An electron in an orthorhombic nanocrystal with 10 facets

In nm, the crystal is cut out by x ≤ 4, x + z ≤ 5 and y + z ≤ 5, with their images under all sign changes. Bound the lowest eigenvalue λ of the continuum −∇² with hard walls, and the confinement energy 38.1λ/m meV for an effective mass of m = 0.1 electron masses.

Bounds are rounded outwards (lower ones down, upper ones up). Gaps, percentages and energies in meV come from the printed bounds.

facet | copies | corners | area | distance from (0, 0, 0) | copies×area/distance
x = 4 | 2 | (4, −4, −1), (4, 4, −1), (4, 5, 0), (4, 4, 1), (4, −4, 1), (4, −5, 0) | 18 | 4 | 9
x + z = 5 | 4 | (4, −4, 1), (4, 4, 1), (0, 0, 5) | 16√2 | 5√2/2 | 128/5
y + z = 5 | 4 | (−4, 5, 0), (−4, 4, 1), (0, 0, 5), (4, 4, 1), (4, 5, 0) | 24√2 | 5√2/2 | 192/5

The volume is 48 + 320/3 + 160 = 944/3, and a ball of that volume has a lower level (Faber–Krahn), so λ ≥ 0.5543. A trial state that is constant on scaled copies of the surface gives λ ≤ π²Σ(area/distance)/(3×volume) ≈ π²×73.000/(3×314.67), at most 0.7633.

The section at height z or −z has the area S = 80 − 16z for 0 ≤ z ≤ 1 and 100 − 40z + 4z² for 1 ≤ z ≤ 5. By Faber–Krahn in the plane it costs at least V = (2.4048255…)²π/S, so the lowest level of −f″ + Vf is a lower bound. With each slab's least V, integrate −f″ + Vf = 0.49f downwards from f(5) = 0:

down to z | largest S | V ≥ | −f′/f
4.75 | 0.2500 | 72.6 | 8.74
4.5 | 1.000 | 18.1 | 4.57
4.25 | 2.250 | 8.07 | 3.12
4 | 4.000 | 4.54 | 2.36
3.75 | 6.250 | 2.90 | 1.88
3.5 | 9.000 | 2.01 | 1.54
3.25 | 12.25 | 1.48 | 1.30
3 | 16.00 | 1.13 | 1.10
2.75 | 20.25 | 0.897 | 0.945
2.5 | 25.00 | 0.726 | 0.812
2.25 | 30.25 | 0.600 | 0.698
2 | 36.00 | 0.504 | 0.598
1.75 | 42.25 | 0.430 | 0.507
1.5 | 49.00 | 0.370 | 0.423
1.25 | 56.25 | 0.322 | 0.344
1 | 64.00 | 0.283 | 0.269
0.75 | 68.00 | 0.267 | 0.200
0.5 | 72.00 | 0.252 | 0.133
0.25 | 76.00 | 0.239 | 0.068
0 | 80.00 | 0.227 | 0.0016

With no node and f still growing at the middle, λ ≥ 0.49. Among states even under x → −x, y → −y and z → −z, Liu's Crouzeix–Raviart bound (9604 faces) puts the first two levels above 0.590 and 1.6. Given the second, Lehmann–Goerisch turns each Ritz upper bound into a lower one, here with polynomials on 61 tetrahedra:

degree | functions | lower | upper | gap/upper | time
2 | 86 | 0.615 | 0.631 | 2.5% | 10 ms
3 | 283 | 0.62085 | 0.62132 | 0.076% | 20 ms
4 | 664 | 0.621017 | 0.621095 | 0.013% | 60 ms
6 | 2222 | 0.621050 | 0.621062 | 0.0019% | 0.4 s

With 0.621050 ≤ λ ≤ 0.621062, the energy is 236.620 to 236.625 meV, of which Faber–Krahn proves 89% and the slices 79%. The lowest level that is odd under x → −x lies in [1.20696, 1.20735], by the same method, so it is 223.22 to 223.39 meV higher. The lowest level that is odd under y → −y lies in [1.17658, 1.17677], by the same method, so it is 211.65 to 211.73 meV higher. The lowest level that is odd under z → −z lies in [1.36999, 1.37029], by the same method, so it is 285.34 to 285.47 meV higher.